A particle in a floor plan of 14 rectangles

A · B C D
E F G H ·
I J · K ·
L M · N ·

The columns are 2, 4, 1, 1 and 2 wide, and the rows, from the top, 2, 1, 3 and 2 high. Bound the lowest eigenvalue λ of the continuum −∇² in the lettered region, with ψ = 0 on its walls. Where is the coarse lower bound's slack?

Bounds are rounded outwards (lower ones down, upper ones up). Gaps come from the printed bounds.

Enlarging the region lowers λ, so the enclosing 10×8 box gives λ ≥ π²(1/100 + 1/64) ≥ 0.2529. Rounding it into a disc of the same area 55 also lowers it (Faber–Krahn), so λ ≥ 2.4048²π/55 ≥ 0.3303. Along a wall-to-wall chord of length ℓ, the kinetic energy is at least π²/ℓ² per unit probability. Summed over the axis-parallel chords through a point, 1/ℓ² is 1/64 + 1/64 = 1/32 in E and H; 1/64 + 1/36 = 25/576 in F, I and L; 1/36 + 1/36 = 1/18 in J and M; 1/64 + 1/16 = 5/64 in C; 1/64 + 1/9 = 73/576 in G; 1/16 + 1/9 = 25/144 in B; and no less in A, D, K and N. So λ ≥ π²/32 ≥ 0.3084.

The inscribed 6×6 rectangle EFIJLM gives λ ≤ π²/18 ≤ 0.5484. A better trial state mixes the normalized ground states of two rectangles, each extended by zero: u₁ on EFIJLM (6×6, level 0.5484) and u₂ on AEIL (2×8, level 2.622). Where they overlap, (∫uᵢuⱼ, ∫∇uᵢ·∇uⱼ) is (0.319, 0.137) for u₁u₂. These are rounded to the safe side, and ψ = 50u₁ + u₂ has ∫ψ² ≥ 2532.9 and ∫|∇ψ|² ≤ 1387.322, so λ ≤ 0.5478.

Hersch's method gives each shared edge its own number p, and adds p∫ψ² over that edge to the energy on one side and −p∫ψ² on the other, which changes nothing in total. Each rectangle then separates into intervals with these Robin coefficients at their ends (∞ at walls), and λ is at least the lowest rectangle's level. The table gives each interval's two coefficients and its ground state, with rounded constants and coordinates measured within the rectangle, and adds up the exact levels, each rounded down.

rectangle | x ends: ground state | y ends: ground state | level ≥
A | (∞, ∞): sin(πx/2) | (−1.399, ∞): sinh(1.39(2−y)) | 2.4674 − 1.9271 = 0.5403
B | (∞, 0.886): sin(1.99x) | (−1.851, ∞): sinh(1.85(2−y)) | 3.9590 − 3.4178 = 0.5412
C | (−0.886, 1.399): sinh(0.790(1−x) + 0.64) | (0.717, ∞): sin(1.08(2−y)) | −0.6241 + 1.1636 = 0.5395
D | (−1.399, ∞): sinh(1.39(2−x)) | (∞, ∞): sin(πy/2) | −1.9271 + 2.4674 = 0.5403
E | (∞, 0.029): sin(0.803x) | (−0.638, 1.399): sinh(0.324(1−y) + 0.24) | 0.6455 − 0.1051 = 0.5404
F | (−0.029, 2.109): sin(0.332(4−x) + 0.16) | (−0.852, ∞): sin(0.657(1−y)) | 0.1101 + 0.4310 = 0.5411
G | (−2.109, 0.843): cosh(2.13(1−x) + 0.42) | (∞, 1.851): sin(2.26y) | −4.5572 + 5.0965 = 0.5393
H | (−0.843, ∞): sin(0.676(1−x)) | (3.054, −0.717): sin(0.287y + 0.094) | 0.4564 + 0.0825 = 0.5389
I | (∞, −0.283): sin(0.546x) | (0.304, 0.638): cos(0.490y − 0.56) | 0.2986 + 0.2403 = 0.5389
J | (0.283, ∞): sin(0.518(4−x)) | (0.311, 0.852): sin(0.520(3−y) + 0.55) | 0.2680 + 0.2708 = 0.5388
K | (∞, ∞): sin(πx) | (3.054, −3.054): exp(3.054y) | 9.8696 − 9.3270 = 0.5426
L | (∞, −0.308): sin(0.517x) | (∞, −0.304): sin(0.522y) | 0.2668 + 0.2719 = 0.5387
M | (0.308, ∞): sin(0.525(4−x)) | (∞, −0.311): sin(0.513y) | 0.2759 + 0.2629 = 0.5388
N | (∞, ∞): sin(πx) | (∞, −3.054): sinh(3.05y) | 9.8696 − 9.3268 = 0.5428

Hence λ ≥ 0.5387, set by L. Subdividing tightens this. Each row below uses the optimal p on its grid for the lower bound, and Rayleigh–Ritz with piecewise biquadratic functions for the upper one. Graded parts grow as 1:3:5:… from both ends.

parts per side | numbers p | functions | lower | upper | gap/upper | time
1 | 16 | 33 | 0.5389 | 0.5463 | 1.4% | 5 ms
2 equal | 88 | 177 | 0.5401 | 0.5432 | 0.57% | 20 ms
4 equal | 400 | 801 | 0.5413 | 0.5427 | 0.26% | 40 ms
8 equal | 1696 | 3393 | 0.54195 | 0.54253 | 0.11% | 0.1 s
8 graded | 1696 | 3393 | 0.54221 | 0.54248 | 0.050% | 0.1 s
16 graded | 6976 | 13953 | 0.542385 | 0.542457 | 0.013% | 0.9 s

The certificate's 0.5387 closes 98% of the gap between Faber–Krahn's 0.3303 and the upper bound 0.542457.

With undivided rectangles, the best p makes all 14 levels equal, and their Lagrange multipliers act as probabilities. On the best trial state the 14 inequalities have a total slack of 0.542457 − 0.5389 ≈ 0.0036. The shares, uncertified, are:

rectangle | multiplier | trial probability | slack
J | 61.8% | 61.9% | 2.7%
I | 15.7% | 15.6% | 5.9%
M | 15.1% | 15.3% | 0.1%
L | 3.6% | 3.7% | <0.1%
F | 2.5% | 2.5% | 23.7%
E | 1.2% | 0.9% | 55.4%
A | 0.1% | 0.1% | 10.3%
G | <0.1% | <0.1% | 1.8%
the other six together | <0.1% | <0.1% | 0.1%